Is there a complete gap above band 6 of a body-centred cubic lattice with space group Im3̄m?

An atom in the infinite continuum has H = −∇² + V with

V = 4 (cos 2x cos y cos z + cyclic).

Lengths are in units of a/2π and energies of (2πħ/a)²/2m, for a cube of side a. Reciprocal vectors G = (h, j, l) have integer entries with h + j + l even, and |G|² = h² + j² + l². Bound Δ = min E₇(k) − max E₆(k), over the whole Brillouin zone of the primitive cell. “+ cyclic” adds the two images, under x → y → z → x, of all the terms before it in its sum.

Bounds are rounded outwards (lower ones down, upper ones up), and squared distances are rounded up. Percentages and bounds on Δ come from the printed numbers, unless marked “before rounding” or “by slope”.

Term by term V ≥ −(4×3) = −12, and subdividing the cell proves V ≥ v = −6.01. Treated as separate oscillators (uncertified), the wells give Δ ≈ 4.9.

well at (in units of π) | per primitive cell | V | curvatures κ | quanta √(2κ) | lowest level
(0, 0, 2/3) | 6 | −6.00 | 12.0, 12.0, 12.0 | 4.90, 4.90, 4.90 | 1.35

Symmetry and time reversal leave 1/48 of the zone, a tetrahedron with corners Γ = (0, 0, 0), N = (1/2, 1/2, 0), P = (1/2, 1/2, 1/2) and H = (1, 0, 0), where |k|² ≤ 1. Plane waves up to a cutoff give upper bounds. On the rest H(k) ≥ d(G) = (|G| − |k|max)² − 6.01. If every d exceeds 2.2, subtracting Σ V|G⟩⟨G|V/(d − 2.2) over them (Schur) gives a lower matrix, whose levels below 2.2 are lower bounds at every k. Where a coarse search puts the edges, the two matrices give:

G² up to | waves | least d | E₆ at P | E₇ at N
4 | 19 | (√6 − 1.00)² − 6.01 ≈ −3.9 | ≤ 1.712, no lower bound | ≤ 1.882, no lower bound
10 | 79 | (√12 − 1.00)² − 6.01 ≈ 0.1 | ≤ 0.894, no lower bound | ≤ 1.564, no lower bound
16 | 141 | (√18 − 1.00)² − 6.01 ≈ 4.5 | [0.346, 0.716] | [1.395, 1.441]
26 | 321 | (√30 − 1.00)² − 6.01 ≈ 14.0 | [0.6400, 0.6460] | [1.4286, 1.4312]
34 | 429 | (√36 − 1.00)² − 6.01 ≈ 19.0 | [0.6422, 0.6440] | [1.42968, 1.43018]

With 429 waves, the symmetry points and corners show that Δ ≤ 1.431 − 0.642 = 0.789:

k | levels for V = 0 | lower bands, roughly | E₆ | E₇
Γ | 0, 2 (×12) | −0.94, −0.06, −0.06, 0.24, 0.24 | [0.239, 0.241] | [1.630, 1.631]
N | 1/2 (×2), 3/2 (×4), 5/2 (×4) | −0.60, −0.54, −0.26, 0.15, 0.15 | [0.640, 0.643] | [1.429, 1.431]
P | 3/4 (×4), 11/4 (×12) | −0.42, −0.42, −0.42, −0.38, 0.64 | [0.642, 0.644] | [1.669, 1.671]
H | 1 (×6), 3 (×8) | −0.54, −0.27, −0.27, 0.04, 0.04 | [0.037, 0.039] | [2.063, 2.066]

In between, use that H(k) − |k|² is affine in k. Cut the domain into eight cells and freeze the six lowest states of each centre. Their top Ritz value is at least E₆ and convex in k, so the corners prove E₆ ≤ 0.860:

corners (worst 6 cells) | top Ritz value there
(1/2, 1/4, 1/4), N, P, (3/4, 1/4, 1/4) | 0.582, 0.766, 0.860, 0.501
(1/2, 0, 0), N, (3/4, 1/4, 1/4), (3/4, 1/4, 0) | 0.490, 0.849, 0.453, 0.389
(1/4, 1/4, 1/4), N, P, (1/2, 1/4, 1/4) | 0.564, 0.765, 0.843, 0.595
(1/2, 0, 0), N, (1/2, 1/4, 1/4), (3/4, 1/4, 1/4) | 0.468, 0.833, 0.576, 0.487
(1/4, 1/4, 0), N, (1/4, 1/4, 1/4), (1/2, 0, 0) | 0.503, 0.824, 0.556, 0.519
(1/4, 1/4, 1/4), N, (1/2, 1/4, 1/4), (1/2, 0, 0) | 0.593, 0.823, 0.574, 0.484

For E₇, cut the domain afresh, and in each cell add to the lower matrix a large multiple of the projector on the centre's six lowest states. That has rank six, so the least eigenvalue μ is still at most E₇. For any point c, μ − |k − c|² is concave in k, so its least value at the corners bounds the whole cell. With rounded entries this gives E₇ ≥ 1.341:

corners (worst 6 cells) | μ there | c | squared distance to c | least difference
(1/2, 0, 0), N, (3/4, 1/4, 1/4), (3/4, 1/4, 0) | 1.636, 1.341, 1.569, 1.666 | N | 0.250, 0, 0.188, 0.125 | 1.341
(1/2, 0, 0), N, (1/2, 1/4, 1/4), (3/4, 1/4, 1/4) | 1.625, 1.348, 1.504, 1.568 | N | 0.250, 0, 0.125, 0.188 | 1.348
(1/4, 1/4, 1/4), N, P, (1/2, 0, 0) | 1.530, 1.369, 1.559, 1.507 | (0.5, 0.39, 0.06) | 0.119, 0.016, 0.206, 0.156 | 1.351
(1/2, 1/4, 1/4), N, (1/2, 1/2, 1/4), (3/4, 1/4, 1/4) | 1.523, 1.357, 1.486, 1.533 | (0.51, 0.49, 0.01) | 0.116, 0.001, 0.058, 0.173 | 1.356
(1/4, 1/4, 0), N, (1/4, 1/4, 1/4), (1/2, 0, 0) | 1.494, 1.412, 1.501, 1.583 | (0.44, 0.42, 0.06) | 0.069, 0.014, 0.102, 0.184 | 1.398
Γ, (1/4, 1/4, 0), (1/4, 1/4, 1/4), (1/2, 0, 0) | 1.523, 1.495, 1.495, 1.594 | (0.18, 0.13, 0.12) | 0.064, 0.034, 0.037, 0.134 | 1.458

Conversely, E₆ ≥ 0.6422 at P and E₇ ≤ 1.43018 at N, so Δ ≤ 0.78798. The slack is the distance to that, as a share of its size. Now bisect the worst cell repeatedly, each half keeping its parent's bound if that is better. Here the corner values and distances aren't rounded. For comparison, the last column uses only that √(E + 6.01) has slope at most 1 in k, with at least as many cells.

cells | max E₆ ≤ | min E₇ ≥ | Δ ≥ | slack | time | Δ ≥, by slope
1 + 1 | 1.006 | 1.139 | 0.133 | 83% | 0.2 s | −5.069
8 + 8 | 0.860 | 1.341 | 0.481 | 39% | 2.3 s | −2.150
40 + 40 | 0.701 | 1.422 | 0.721 | 8.5% | 11 s | −1.006
200 + 200 | 0.6493 | 1.4296 | 0.7803 | 0.97% | 53 s | −0.176
800 + 200 | 0.6440 | 1.4296 | 0.7856 | 0.30% | 84 s | 0.259

So 0.7856 ≤ Δ ≤ 0.78798, and the gap is complete. Before rounding, the cutoff's uncertainty in the two levels behind the upper bound makes up nearly all of this interval. Discarding the cells whose bounds rule them out puts the minimum within 0.055 of N, up to symmetry. The oscillator estimate is about 6.2 times the gap.

The same proof at other depths gives:

V scaled by | max E₆ | min E₇ | Δ
0.25 | [2.410, 2.413] | [1.802, 1.803] | [−0.611, −0.607]
0.5 | [1.921, 1.925] | [1.670, 1.684] | [−0.255, −0.237]
0.75 | [1.323, 1.330] | [1.544, 1.546] | [0.214, 0.223]
1 | [0.6422, 0.6440] | [1.4296, 1.43018] | [0.7856, 0.78798]

The gap opens between 0.5 and 0.75 times this depth.